The saturation field of the ionic Hubbard model on a chain with triangles, four-rings and four sites per cell

Spin-½ electrons move on an infinite one-dimensional lattice with sites A, B, C and D in each cell. Each cell's bonds, with the far end's cell offset in brackets, are of four types:
  α: A–C, B–D
  β: A–D, B–C
  γ: C–D
  δ: B–D(1), C–A(1)
Coordination numbers are 3 for A and B, and 4 for C and D.

  H = −Σ_bonds t T_ij + Σ_sites [U d_i + ε n_i],

with T_ij = Σ_σ (c†_iσ c_jσ + h.c.), n_i = n_i↑ + n_i↓ and d_i = n_i↑ n_i↓. Here t = 1 and U = 4; ε = −1 on A and B; ε = 1 on C and D. There is n = 1 electron per site. A field adds −ω times the total Sᶻ. What is the least ω = ω_c at which the state with all spins up is a ground state?

Bounds are rounded outwards (lower ones down, upper ones up), and Lanczos's values of Δ up; a tiny safety margin can shift even round values. Percentages come from the printed bounds.

A lower bound on ω_c. The polarized state cannot hop, and is an eigenstate of H with energy 0 per site. If one flipped spin changes H by Δ, a dilute gas of them wins for ω < −Δ. Apply S⁻_A + S⁻_B − S⁻_C − S⁻_D, summed over the cells R with phase exp(ikR) at k = 0. Lanczos's recursion from this state has the diagonal elements 0, 4, 4, 4, 4 and squared couplings 12, 47/3, 860/141, ≈13.383. Numbers marked ≈ are rounded from exact fractions, which the later steps use. Two vectors give Δ = 2 − √(4 + 12) ≤ −2.0000, and further ones −2.7277, −2.8464 and −2.9002.
A larger basis has every configuration, up to translation, that H reaches in a few steps from a flip within one site. With 148 of them, the lowest Δ is about −2.918 at k = 0, −2.927 at π/6, −2.931 at π/4, −2.928 at π/3, −2.900 at π/2, −2.849 at 2π/3, −2.794 at 5π/6 and −2.770 at π. At k = π/4, the best of 13 values scanned, the proved bounds are:
steps | configurations | ω_c is at least
1 | 18 | 2.3344
2 | 36 | 2.8012
3 | 52 | 2.8978
4 | 68 | 2.9217
6 | 100 | 2.9301
9 | 148 | 2.9308
Going on to 196 configurations adds nothing at this precision.
The flip can also fall apart. A hole at k = π/4 changes H by at most −2.6158, and a distant down electron at k = 0 by at most 0.4587, so ω_c ≥ 2.1571, which is no better.

An upper bound. Spread the terms of one cell of H − ωSᶻ − μ Σ n_i over equivalent places in a cluster operator h, or in several (I, II, …). The whole is then a positive sum of symmetric copies of these, so if all spins up is lowest in each, it is an exact ground state. The table has the least ω for which this was proved, with each type of term's total shared equally and with the shares optimized. In equal sharing, each of several clusters counts once for every symmetric copy that it has per cell. The equivalent sites are A ~ B and C ~ D. Sites are named by position, so B1 is site B of cell 1.
row | sites | bonds | equal weights | optimized | excess over 2.9308 | seconds
(a) | A0 D0; C0 D0; A0 C0; B0 D1 | 1β; 1γ; 1α; 1δ | 6.247 | 5.444 | 86% | 0.2
(b) | A0 C0 D0; B0 C0 A1 | 1α 1β 1γ; 1β 1δ | 5.142 | 3.954 | 35% | 0.2
(c) | A0 C0 D0; B0 C0 D1 | 1α 1β 1γ; 1β 1δ | 5.149 | 3.946 | 35% | 0.2
(d) | B0 C0 D0 A1 | 1α 1β 1γ 1δ | 4.348 | 3.653 | 25% | 0.1
(e) | B0 C0 D0 D1 | 1α 1β 1γ 1δ | 3.642 | 3.609 | 23% | 0.1
(f) | A0 B0 C0 D0 A1 | 2α 2β 1γ 1δ | 4.348 | 3.439 | 17% | 0.2
(g) | A0 B0 C0 D0 A1 D1 | 2α 3β 1γ 2δ | 3.990 | 3.286 | 12% | 1
(h) | B0 A1 B1 C1 D1 A2 | 2α 2β 1γ 2δ | 3.646 | 3.310 | 13% | 0.6
(i) | A0 B0 C0 D0 A1 C1 D1 | 3α 3β 2γ 2δ | 4.127 | 3.201 | 9.2% | 4

Row (a), with sites numbered from 1 as listed, has bonds β 12 in I, γ 12 in II, α 12 in III and δ 12 in IV. At ω = 5.45 and μ = 2.001, take
  h on I = −2 T_12 + 3.352 d_1 + 0.511 d_2 − 2.24 n_1 + 0.051 n_2 − 3.633 Sᶻ_1 − 2.845 Sᶻ_2.
  h on II = −T_12 + 4.411(d_1 + d_2)/2 − 0.819(n_1 + n_2)/2 − 2.365(Sᶻ_1 + Sᶻ_2)/2.
  h on III = −2 T_12 + 2.324 d_1 + 1.539 d_2 − 1.881 n_1 − 0.617 n_2 − 3.633 Sᶻ_1 − 2.845 Sᶻ_2.
  h on IV = −2 T_12 + 2.324 d_1 + 1.539 d_2 − 1.881 n_1 − 0.617 n_2 − 3.634 Sᶻ_1 − 2.845 Sᶻ_2.
All spins up has −5.428, −2.0015, −5.737 and −5.7375. With Sᶻ lower by ½, 1, 3/2, … the lowest levels exceed that by about 0.31, 0.004, 3.69, 6.48 on I; 0.0008, 0.001, 1.18, 2.37 on II; 0.30, 0.004, 3.49, 6.48 on III; 0.30, 0.004, 3.49, 6.48 on IV. So ω_c ≤ 5.45. The table's 5.444 has a separate certificate, not shown, with less rounded coefficients.

Row (b) has bonds α 12, β 13, γ 23 in I and β 12, δ 23 in II. At ω = 3.96 and μ = 1.739, take
  h on I = −2 T_12 − 1.742 T_13 − T_23 + 5.763 d_1 + 2.972 d_2 + 2.262 d_3 − 3.691 n_1 − 0.51 n_2 − 0.214 n_3 − 4.242 Sᶻ_1 − 2.703 Sᶻ_2 − 2.298 Sᶻ_3.
  h on II = −0.258 T_12 − 2 T_23 − 0.17 d_1 + 2.407 d_3 + 2.766 d_2 + 0.074 n_1 − 1.861 n_3 − 0.754 n_2 − 0.274 Sᶻ_1 − 3.404 Sᶻ_3 − 2.919 Sᶻ_2.
All spins up has −9.0365 and −5.8395. The levels exceed that by about 0.57, 0.005, 0.008, 2.25, 6.57, 9.24 on I; 0.002, 0.004, 0.12, 0.39, 4.11, 6.60 on II. So ω_c ≤ 3.96. The table's 3.954 has a separate certificate.

Row (f) has bonds α 13 24, β 14 23, γ 34, δ 35. At ω = 3.44 and μ = 2.152, take
  h = −1.138 T_13 − 0.862 T_24 − 0.862 T_14 − 1.138 T_23 − T_34 − 2 T_35 + 2.8 d_1 + 2.8 d_2 + 2.4 d_5 + 6.281 d_3 + 1.719 d_4 − 2.047 n_1 − 2.046 n_2 − 2.211 n_5 − 2.046 n_3 − 0.258 n_4 − 1.996 Sᶻ_1 − 1.996 Sᶻ_2 − 2.888 Sᶻ_5 − 4.739 Sᶻ_3 − 2.141 Sᶻ_4.
All spins up has −15.488. The levels exceed that by about 0.0008, 0.001, 0.38, 0.72, 1.88, 2.65, 4.62, 6.16, 10.93, 13.76. So ω_c ≤ 3.44. The table's 3.439 has a separate certificate.

Row (g) has bonds α 13 24, β 14 23 56, γ 34, δ 26 35. At ω = 3.29 and μ = 1.808, take
  h = −0.532 T_13 − 1.468 T_24 − 0.454 T_14 − 1.515 T_23 − 0.031 T_56 − T_34 − 1.314 T_26 − 0.686 T_35 + 0.85 d_1 + 6.796 d_2 + 0.354 d_5 + 4.506 d_3 + 2.662 d_4 + 0.832 d_6 − 0.692 n_1 − 4.377 n_2 − 0.547 n_5 − 1.022 n_3 − 0.302 n_4 − 0.292 n_6 − 0.927 Sᶻ_1 − 4.7 Sᶻ_2 − 0.953 Sᶻ_5 − 2.905 Sᶻ_3 − 2.233 Sᶻ_4 − 1.442 Sᶻ_6.
All spins up has −13.812. The levels exceed that by about 0.03, 0.003, 0.05, 0.19, 0.66, 0.97, 1.84, 2.63, 4.26, 6.31, 10.77, 13.16. So ω_c ≤ 3.29. The table's 3.286 has a separate certificate.

Row (i) is best, and equal weights reach only 3.642. Result: 2.9308 ≤ ω_c ≤ 3.201. So no larger complex can lie more than 0.2702 per flip below the best of the trial states. The upper bound comes from row (i), by a separate certificate that is not shown.